Closed-form bounds for a C₂₄H₁₈ hydrocarbon with four hexagons in the Hubbard model

The molecule is C₂₄H₁₈, with the SMILES C=Cc1ccc2cc3c(C=Cc4ccccc4)cccc3cc2c1. Its 24 carbons, numbered in that order, have one π orbital each, and the 27 bonds are 1–2–…–17, 18–19–…–24, 3–24, 6–23, 8–21, 9–18 and 12–17. The Hamiltonian is H = −t Σ hᵢⱼ + U Σ nᵢ↑nᵢ↓, where hᵢⱼ = Σσ (c†ᵢσ cⱼσ + h.c.) hops along a bond. Here t = 1 and U = 3, so energies are in units of t.

We bracket E₀, the lowest energy of this finite lattice model with 24 π electrons, from the bond graph and its spectrum. Working figures are rounded, while bounds come from interval arithmetic.

Bounds are rounded outwards (lower ones down, upper ones up), and working figures to the nearest. Gaps and percentages come from the printed bounds.

The graph is bipartite, with the 12 atoms 1, 3, 5, 7, 9, 11, 13, 15, 17, 19, 21 and 23 on one sublattice and 12 on the other, so by Lieb's theorem the ground state has spin 0. Its adjacency matrix A has no zero eigenvalues, and the eigenvalues are ±x, where y = x² solves y¹² − 27y¹¹ + 314y¹⁰ − … + 64 = 0. So x = 2.46173, 2.18709, 2.09009, 1.69505, 1.55833, 1.34537, 1.18199, 1.08391, 1, 0.80116, 0.59654 and 0.32671. Dropping the repulsion gives E₀ ≥ −2Σx ≥ −32.656.

At half filling the repulsion equals 1.5Σ(nᵢ − 1)². Shared equally among each atom's bonds, it leaves 27 dimers, whose lowest states are singlets at w/2 − √(w²/4 + 4), with w the mean of 3/degree over the two ends.

degrees | bonds | w | energy ≥
1 and 2 | 1 | 9/4 | −1.1697
2 and 2 | 8 | 3/2 | −1.3861
2 and 3 | 15 | 5/4 | −1.4704
3 and 3 | 3 | 1 | −1.5616

These add up to −38.9993, worse than dropping the repulsion. Give each atom all of its repulsion and half of each hop. Its d neighbours act as one orbital with hopping √d/2, so that star's lowest energy is 0.75 − √(0.5625 + d). With one of degree 1, 16 of degree 2 and seven of degree 3, E₀ ≥ −0.5000 − 16×0.8508 − 7×1.1375 = −22.0753.

Langer and Mattis's bound splits H − 18 by spin, into two copies of Tσ + 0.75Σsᵢ(nᵢσ − ½), where Tσ is one spin's hopping and sᵢ = 2nᵢ,−σ − 1 = ±1 is conserved. With s the diagonal matrix of those signs, each is at least −½tr√(A² + 0.5625 − 0.75(As + sA)). Changing sign on one sublattice reverses only the last term, so by concavity it can be dropped:
E₀ ≥ 18 − tr√(A² + 0.5625) ≈ 18 − 2(2.5734 + 2.3121 + 2.2206 + 1.8536 + 1.7294 + 1.5403 + 1.3999 + 1.3181 + 1.2500 + 1.0974 + 0.9583 + 0.8181) = −20.1424, and the certified bound is E₀ ≥ −20.143.

For upper bounds, let the two spins fill the negative levels of −A with opposite staggered potentials ±Δ. At Δ = 0.9, with ω = √(x² + Δ²), each eigenvalue ±x contributes −x²/ω to the hopping energy and Δ/ω to the total staggered moment.

x | eigenvalues | ω | x²/ω | Δ/ω
2.46173 | 2 | 2.6211 | 2.3121 | 0.3434
2.18709 | 2 | 2.3650 | 2.0226 | 0.3805
2.09009 | 2 | 2.2756 | 1.9197 | 0.3955
1.69505 | 2 | 1.9192 | 1.4971 | 0.4689
1.55833 | 2 | 1.7996 | 1.3494 | 0.5001
1.34537 | 2 | 1.6186 | 1.1183 | 0.5560
1.18199 | 2 | 1.4856 | 0.9404 | 0.6058
1.08391 | 2 | 1.4089 | 0.8339 | 0.6388
1.00000 | 2 | 1.3454 | 0.7433 | 0.6689
0.80116 | 2 | 1.2049 | 0.5327 | 0.7469
0.59654 | 2 | 1.0797 | 0.3296 | 0.8336
0.32671 | 2 | 0.9575 | 0.1115 | 0.9399

The hopping energy is −27.4212, and the moment per atom is m = 0.58986. Each atom's double occupancy is (1 − mᵢ²)/4, and uneven moments only lower the total, so this spin-density wave's repulsion is at most 18(1 − m²) ≈ 11.7372, and E₀ ≤ −15.684. A self-consistent unrestricted determinant reaches −15.753, with |n↑ − n↓| = 0.77 (1), 0.64 (11), 0.63 (10, 22, 24), 0.62 (2, 7), 0.61 (20), 0.60 (4, 5, 18), 0.59 (13, 17), 0.57 (15, 19), 0.56 (14, 16), 0.50 (9), 0.49 (3), 0.48 (8) and 0.47 (6, 12, 21, 23) on the atoms in brackets.

The free determinant Φ can also be mixed with Σ(nᵢ↑ − ½)(nᵢ↓ − ½)Φ. Φ's bond orders pᵢⱼ = (sign A)ᵢⱼ run from 0.411 on 2–3 to 0.907 on 1–2. Before rounding, they have Σp⁴ = 4.5335 over all pairs and Σp³ = 6.6056 over bonds. By Wick's theorem the new state has norm² v = (24 + 2×4.5335)/16 = 2.0667, and lies (32.6559 + 2×6.6056)/(4v) = 5.5484 above Φ. This two-state mixture has about −14.6559 + 2.7742 − √(2.7742² + 9v), and gives E₀ ≤ −17.009.

A product of singlets puts the six-electron ground state on the hexagons {3, 4, 5, 6, 23, 24}, {8, 9, 18, 19, 20, 21} and {12, 13, 14, 15, 16, 17} (at most −4.4333 each) and the two-electron one on 1–2 and 10–11 (1.5 − √6.25 = −1.0000 each), and leaves one electron on each of atoms 7 and 22. The other seven bonds average to zero, so E₀ ≤ −15.299.

With the two-state mixture, −20.143 ≤ E₀ ≤ −17.009, a gap of 18% of that state's binding energy from separate atoms. The ground state is also a trial state at any other U′, with energy E₀ + (U′ − 3)D, where D = Σ⟨nᵢ↑nᵢ↓⟩. Langer and Mattis's bound is −29.843 at U′ = 0.5 and −11.948 at U′ = 7.5, so (−11.948 + 17.009)/4.5 ≤ D ≤ (−17.009 + 29.843)/2.5. The mean double occupancy D/24 therefore lies between 0.046 and 0.214.